Choosing moments to bound the energy of a C₁₂H₁₂ non-Kekulé diradical with one pentagon in the Hubbard model

The molecule is C₁₂H₁₂, with the SMILES [CH2]C(=C)C([CH2])=C1C=CC=C1C=C. Its 12 carbons, numbered in that order, have one π orbital each, and the 12 bonds are 1–2–3, 4–5, 6–7–…–12, 2–4, 4–6 and 6–10. The Hamiltonian is H = −t Σ hᵢⱼ + U Σ nᵢ↑nᵢ↓, where hᵢⱼ = Σσ (c†ᵢσ cⱼσ + h.c.) hops along a bond. Here t = 1 and U = 6, so energies are in units of t.

E₀ is the lowest energy of this finite lattice model with 12 π electrons. Which of 10 families of constraints raise a lower bound on it most?

Bounds are rounded outwards (lower ones down, upper ones up). Unless stated otherwise, gaps and percentages come from the printed numbers.

The Hückel levels are −2.343, −1.833, −1.272, −1, −0.471, −0.365, 0, 0.673, 1, 1.564, 1.814 and 2.233, so 12 free electrons close a shell below a gap of 0.365, at a total of −14.57. With the interaction, the best determinant found, which breaks spin symmetry with |n↑ − n↓| up to 0.95, gives E₀ ≤ −3.589, and a Lanczos vector of spin 0 over 853,776 determinants gives E₀ ≤ −4.752. Their difference, 1.163, serves as the correlation energy.

A ground state makes the matrix ⟨A†B⟩ positive semidefinite for A, B in any list of operators, and has ⟨A†(Σnᵢ − 12)⟩ = 0, so the least ⟨H⟩ under these conditions is a lower bound. The first list has 1, cᵢσ, nᵢ, nᵢ↑nᵢ↓, cᵢ↑cᵢ↓, the spins Sᵢ and their adjoints. Averaging over spin rotations and the symmetry (1↔3) leaves 413 unknown moments, and the bound is −14.126. No state has the optimal moments found. They make atom 2 empty, single and double with probabilities p₀ = 0.000, p₁ = 1.000 and p₂ = 0.000, for which Cauchy–Schwarz limits √(⟨h₁₂⟩² + ⟨h₂₃⟩² + ⟨h₂₄⟩²) to √(8p₁)(√p₀ + √p₂) = 0.00, yet they have √(1.322² + 1.322² + 0.702²) = 2.00.

At atom 2 the equations of motion are
  [c₂↑, H] = −c₁↑ − c₃↑ − c₄↑ + 6n₂↓c₂↑,
  [n₂↓c₂↑, H] = 6n₂↓c₂↑ − (n₂↓c₁↑ − S⁻₂c₁↓ + c†₁↓c₂↑c₂↓) − (n₂↓c₃↑ − S⁻₂c₃↓ + c†₃↓c₂↑c₂↓) − (n₂↓c₄↑ − S⁻₂c₄↓ + c†₄↓c₂↑c₂↓).
They suggest some of these 10 candidates, each taken together with adjoints, spin-rotated images and i ↔ j:
- Hubbard operators: nᵢ↓cᵢ↑ on the 12 atoms
- bond hops: c†ᵢσ cⱼσ′ on the 12 bonds
- spin-dressed electrons: Sᶻᵢcⱼ↑ + S⁻ᵢcⱼ↓ on the 12 bonds
- charge-dressed electrons: nᵢcⱼ↑ on the 12 bonds
- pair-dressed holes: c†ⱼ↓cᵢ↑cᵢ↓ on the 12 bonds
- electron triples: cᵢ↑cᵢ↓cⱼ↑ on the 12 bonds
- spin twists: Sᵢ×Sⱼ on the 12 bonds
- distant spin dressings: Sᶻᵢcₖ↑ + S⁻ᵢcₖ↓ on the 16 pairs i, k two bonds apart
- distant pair dressings: c†ₖ↓cᵢ↑cᵢ↓ on the 16 pairs i, k two bonds apart
- three-site density matrices: ρ ⪰ 0 on the 16 connected triples

Each round tries every candidate left. The table gives the share of the remaining gap that it closes, and the best is kept. A row ends when its family is kept, and too large means over 3500 moments. Nothing tried in round 5 reaches 2%, so we stop there. Figures for sets whose bounds aren't printed use unrounded values.

candidate | round 1 | round 2 | round 3 | round 4 | round 5
Hubbard operators | 85%
bond hops | 82% | 6% | 13% | 0.3% | too large
spin-dressed electrons | 0% | 55%
charge-dressed electrons | 70% | 16% | 2% | too large | too large
pair-dressed holes | 56% | 6% | 1% | too large | too large
electron triples | 0% | 0% | 0% | 0% | <0.1%
spin twists | 0% | 0% | 24% | 1% | 1%
distant spin dressings | 0% | 24% | 51%
distant pair dressings | 1% | 1% | 1% | too large | too large
three-site density matrices | 81% | 28% | 34% | 5%

round | added | moments | largest block | seconds for the kept set | E₀ ≥ | gap/correlation energy
1 | Hubbard operators | 580 | 22 | 0.1 | −6.193 | 124%
2 | spin-dressed electrons | 1189 | 44 | 0.9 | −5.407 | 56%
3 | distant spin dressings | 2525 | 73 | 4.7 | −5.076 | 28%
4 | three-site density matrices | 3300 | 73 | 11 | −5.061 | 27%

The spin-dressed electrons work together with the Hubbard operators: they raise the bound by under 0.001 in round 1, but by 0.786 in round 2. Once the Hubbard operators are in, the gain from bond hops falls from 7.722 to 0.080. Leaving one family out of the final set multiplies its gap by 3.2 (Hubbard operators), 2.6 (spin-dressed electrons), 1.41 (distant spin dressings) and 1.05 (three-site density matrices).

Here are some uncertified moments of the optima found, beside the symmetry-averaged trial state's. Spin correlations are left out where the energy needn't fix them yet.

moment | round 1 | round 2 | round 4 | trial state
⟨n₂⟩ | 1.000 | 0.999 | 1.000 | 1.000
⟨n₄⟩ | 0.999 | 0.999 | 1.000 | 0.998
⟨n₅⟩ | 1.000 | 1.000 | 1.000 | 0.999
⟨n₆⟩ | 1.001 | 1.002 | 0.999 | 0.994
⟨n₁↑n₁↓⟩ | 0.030 | 0.032 | 0.033 | 0.032
⟨n₂↑n₂↓⟩ | 0.081 | 0.076 | 0.076 | 0.075
⟨n₄↑n₄↓⟩ | 0.075 | 0.075 | 0.075 | 0.075
⟨n₅↑n₅↓⟩ | 0.032 | 0.035 | 0.037 | 0.035
⟨n₆↑n₆↓⟩ | 0.073 | 0.075 | 0.073 | 0.062
⟨h₁₂⟩ | 0.900 | 0.826 | 0.795 | 0.797
⟨h₂₄⟩ | 0.714 | 0.628 | 0.575 | 0.537
⟨h₄₅⟩ | 0.931 | 0.898 | 0.888 | 0.857
⟨h₄₆⟩ | 0.751 | 0.707 | 0.701 | 0.704
⟨h₆₇⟩ | 0.830 | 0.782 | 0.756 | 0.642
⟨S₁·S₂⟩ | – | −0.444 | −0.392 | −0.402
⟨S₂·S₄⟩ | – | −0.298 | −0.179 | −0.178
⟨S₄·S₅⟩ | – | −0.500 | −0.465 | −0.447
⟨S₄·S₆⟩ | – | −0.333 | −0.263 | −0.301

The mean occupations per one-electron orbital, each rounded on its own, are:

level | round 1 | round 2 | round 4 | trial state
−2.343 | 1.839 | 1.782 | 1.736 | 1.710
−1.833 | 1.772 | 1.710 | 1.683 | 1.659
−1.272 | 1.641 | 1.610 | 1.599 | 1.574
−1.000 | 1.548 | 1.535 | 1.526 | 1.454
−0.471 | 1.282 | 1.267 | 1.267 | 1.343
−0.365 | 1.224 | 1.193 | 1.185 | 1.098
0.000 | 1.000 | 1.000 | 1.000 | 1.000
0.673 | 0.586 | 0.554 | 0.568 | 0.608
1.000 | 0.442 | 0.451 | 0.465 | 0.497
1.564 | 0.272 | 0.342 | 0.367 | 0.406
1.814 | 0.225 | 0.303 | 0.325 | 0.346
2.233 | 0.168 | 0.254 | 0.279 | 0.304

With the multipliers checked in interval arithmetic, the families kept give −5.061 ≤ E₀ ≤ −4.752. For other values of U, here is the bracket with the first list and Hubbard operators, and the share of it that one more family closes.

U | 1 | 2 | 4 | 8 | 16
E₀ ≤ | −11.627 | −9.440 | −6.474 | −3.707 | −1.931
E₀ ≥ | −12.063 | −10.307 | −7.824 | −5.071 | −2.848
bond hops | 5% | 4% | 6% | 5% | 4%
spin-dressed electrons | 59% | 55% | 53% | 56% | 61%
charge-dressed electrons | 14% | 13% | 15% | 17% | 16%
pair-dressed holes | 8% | 7% | 6% | 5% | 2%
electron triples | 0% | 0% | 0% | 0% | 0%
spin twists | 0% | 0% | 0% | 0% | 0%
distant spin dressings | 48% | 39% | 30% | 20% | 10%
distant pair dressings | 13% | 6% | 2% | 1% | 0.1%
three-site density matrices | 38% | 26% | 25% | 30% | 34%